The number of promoted electrons in H₂BS from energy bounds alone

H₂BS is planar (yz), with B–S in that order along the twofold axis z. It has B–H = 1.21 Å, B–S = 1.73 Å and ∠HBS = 120°. Ĥ is the Coulomb Hamiltonian of 7 electrons (16 more are frozen) in 8 orbitals: 2b₂² 7a₁² 2b₁² 3b₂¹ of Hartree–Fock (ROHF) in cc-pVDZ, and the 4 virtual combinations closest to the STO-3G space. Its rounded integrals define a finite-basis problem, not the continuum one. Energies are in mEh, with totals counted from E(ROHF) = −423.372 Eh. The spin-averaged Fock levels are 2b₂ −521 (50% on H), 7a₁ −486 (59% on S), 2b₁ −411 (86% on S), 3b₂ −210 (95% on S), 3b₁ 212 (87% on B), 8a₁ 527 (56% on B), 9a₁ 630 (55% on B) and 4b₂ 680 (53% on B). Percentages are uncertified weights of orbitals on sets of like atoms and, below, of vectors in excitations i → a of the ROHF determinant (only the largest are listed).

ψ is the lowest of 602 ²B₂ states (in C₂v), and A is the number of promoted electrons, the total occupation of the orbitals that ROHF leaves empty. Operators are projected on these states. Enclose ⟨A⟩ in ψ from the concavity of the lowest energy of Ĥ + λA, using a sharp floor under the second level and these trial states, found anew at each λ in fixed orbitals: configuration interaction truncated by excitation rank. Bounds are rounded outwards. Widths are taken from the printed bounds; other table entries, intermediate steps and diagnostics use unrounded values.

As exceptions, the worked example's bounds on ⟨A⟩, its δ, each λ* and ratios quoted in the text come from the printed numbers. The Ritz bound U is rounded up, and Temple's L down.

The ROHF value is 0. A's spectrum lies between A₋ = 0 and A₊ = 7. With ψ as a trial state, the lowest ²B₂ level of Ĥ + λA obeys E₀(λ) ≤ E₀(0) + λ⟨A⟩. So ⟨A⟩ is enclosed by a Ritz bound U ≥ E₀(0) and Temple's L = E − σ²/(β − E) ≤ E₀(±λ), where E and σ are a trial state's mean energy and spread. β is the second level (at λ = 0, 72% 2b₂ → 3b₂) rounded down, and is proved by an untimed Cholesky factorization after lifting the lowest state. λ is in mEh.

CISDT (253 functions) has U = −32.00. At λ = 500, L = −18.587 − 19.089²/(236 + 18.587) ≈ −20.02, so ⟨A⟩ ≥ (−20.02 + 32.00)/500 ≈ 0.02. At λ = −100, L = −38.216 − 38.620²/(130 + 38.216) ≈ −47.09, so ⟨A⟩ ≤ (−32.00 + 47.09)/100 ≈ 0.16.
λ | E | σ | β | L | ⟨A⟩
−500 | −334.61 | 120 | −336 | none | –
−200 | −49.61 | 51.5 | 45 | −77.64 | ≤ 0.23
−100 | −38.22 | 38.6 | 130 | −47.09 | ≤ 0.16
−50 | −34.76 | 35.0 | 152 | −41.31 | ≤ 0.19
−20 | −33.04 | 33.2 | 162 | −38.70 | ≤ 0.34
0 | −32.01 | 32.1 | 168 | −37.18 | –
100 | −27.80 | 28.0 | 192 | −31.36 | ≥ 0.00
200 | −24.67 | 24.9 | 208 | −27.35 | ≥ 0.02
500 | −18.59 | 19.1 | 236 | −20.02 | ≥ 0.02
1000 | −13.27 | 13.9 | 257 | −13.99 | ≥ 0.01

Summed over excited states, the uncertified curvature −E₀″(0) is χ = 2×0.0468²/201 (72% 2b₂ → 3b₂) + 2×0.0577²/287 (80% 2b₁ → 3b₁) + 2×0.0815²/348 (77% 2b₁ → 3b₁) + 2×0.0660²/1099 (27% 7a₁ 2b₁ → 3b₁ 8a₁) + … ≈ 0.000201. If the uncertainty δ = U − L(0) = 5.18 and χ stayed constant, ±λ would give a width of 2δ/λ + χλ, which is least, 0.091, at λ* = √(10.36/0.000201) ≈ 230. At the two best λ, though, E − L is 1.4 and 8.9. Of the actual 0.14, rounding aside, about 67% comes from the errors of L, 30% from curvature and the rest from the error of U. Upper bounds E cannot replace L: doing so at λ = ±10 would claim [0.04884, 0.05072], and miss the true 0.05164.

For each trial space, trying round λ in a range set by λ*, the excitation gap and A's spread, and with the width in units of 0.0516, the distance from ROHF's 0 to the uncertified true 0.0516:
trial | dimension | ms each | δ | λ* | best λ tried | lower | upper | width
ROHF | 1 | <0.1 | 270 | 1600 | 1000, −100 | A₋ | 3.5 | 68
CIS | 11 | 0.3 | 260 | 1600 | 1000, −100 | A₋ | 3.5 | 68
CISD | 75 | 0.7 | 15 | 390 | 500, −100 | 0.01 | 0.31 | 5.8
CISDT | 253 | 4 | 5.2 | 230 | 500, −100 | 0.02 | 0.16 | 2.7
CISDTQ | 469 | 17 | 0.34 | 58 | ±50 | 0.042 | 0.067 | 0.48
CISDTQ5 | 578 | 30 | 0.0055 | 7.4 | ±10 | 0.0501 | 0.0533 | 0.062
CISDTQ56 | 601 | 30 | 0.00010 | 1.0 | ±1 | 0.05144 | 0.05185 | 0.0079

From CISDT to CISDTQ56, δ shrinks 52000-fold and the width 340-fold. The largest changes of occupation from ROHF are 2b₂ −0.022, 7a₁ −0.015, 2b₁ −0.023, 3b₁ +0.023 and 8a₁ +0.011 (uncertified).

Varying B–S, with new orbitals but λ kept near its best value above, CISDTQ56 gives:
B–S | ROHF value | β − U | δ | λ | lower | upper
1.50 Å | 0 | 210 | 8.8×10⁻⁵ | ±1 | 0.05169 | 0.05205
1.73 Å | 0 | 200 | 0.00010 | ±1 | 0.05144 | 0.05185
2.00 Å | 0 | 208 | 5.1×10⁻⁵ | ±0.5 | 0.05683 | 0.05717
2.30 Å | 0 | 207 | 1.2×10⁻⁵ | ±0.5 | 0.07580 | 0.07607
2.80 Å | 0 | 146 | 5.3×10⁻⁷ | ±0.5 | 0.15212 | 0.15274